IMS localization for one electron and a row of nuclei

(a) One electron has H = −∇² − Σ2Zᵢ/rᵢ in Rydberg units, with fixed charges Z = (2, 1, 3) on a line at x = (0, 9/2, 15/2). Enclose its lowest energy E₀, without the nuclei's repulsion.
(b) As in (a), with x = (0, 6, 10).
(c) As in (a), with x = (0, 9, 15).

Bounds are rounded outwards (lower ones down, upper ones up), and each ramp's cost is rounded up. Percentage gaps come from the rounded numbers as printed.

(a) Sharing the kinetic energy in proportion to the charges gives the united atom's energy. The united atom gives E₀ ≥ −(2 + 1 + 3)² = −36. To use the distances, write H = ΣJHJ − Σ|∇J|² for cut-offs J on overlapping slabs, with ΣJ² = 1. A cosine ramp of width w costs π²/(4w²) < 5/(2w²), and a slab pays for its narrower ramp. With the kinetic energy a slab's own nucleus gives at least −Z², and each other one at least −2Z over its distance from the slab.

With the ramps on [3, 4] and [11/2, 27/4], the slabs give
  around x = 0: −4 − 4 − 12/7 − 5/2 = −171/14 > −12.3
  around x = 9/2: −1 − 4/3 − 8 − 5/2 = −77/6 > −12.9
  around x = 15/2: −9 − 8/11 − 2 − 8/5 = −733/55 > −13.4
and E₀ is at least the least of these.

The 1s state of charge Z has ⟨1/r⟩ = 1/R − (1/R + Z)e^(−2ZR) about a point at distance R. The 1s state at x = 15/2 gives E₀ ≤ −9 − 8/15 + 188e^(−45)/15 − 2/3 + 20e^(−18)/3 < −10.1.

So −13.4 ≤ E₀ ≤ −10.1, a gap of 33% of the upper bound's size.

(b) The united atom gives E₀ ≥ −(2 + 1 + 3)² = −36.

With the ramps on [4, 11/2] and [15/2, 9], the slabs give
  around x = 0: −4 − 4 − 4/3 − 10/9 = −94/9 > −10.45
  around x = 6: −1 − 1 − 6 − 10/9 = −82/9 > −9.12
  around x = 10: −9 − 8/15 − 4/3 − 10/9 = −539/45 > −11.98
and E₀ is at least the least of these.

The 1s state at x = 10 gives E₀ ≤ −9 − 2/5 + 62e^(−60)/5 − 1/2 + 13e^(−24)/2 < −9.89.

So −11.98 ≤ E₀ ≤ −9.89, a gap of 21% of the upper bound's size.

(c) The united atom gives E₀ ≥ −(2 + 1 + 3)² = −36.

With the ramps on [7, 8] and [12, 14], the slabs give
  around x = 0: −4 − 2 − 6/7 − 5/2 = −131/14 > −9.36
  around x = 9: −1 − 4/7 − 6 − 5/2 = −141/14 > −10.08
  around x = 15: −9 − 1/3 − 2/3 − 5/8 = −85/8 > −10.63
and E₀ is at least the least of these.

The 1s state at x = 15 gives E₀ ≤ −9 − 4/15 + 184e^(−90)/15 − 1/3 + 19e^(−36)/3 < −9.59.

So −10.63 ≤ E₀ ≤ −9.59, a gap of 11% of the upper bound's size.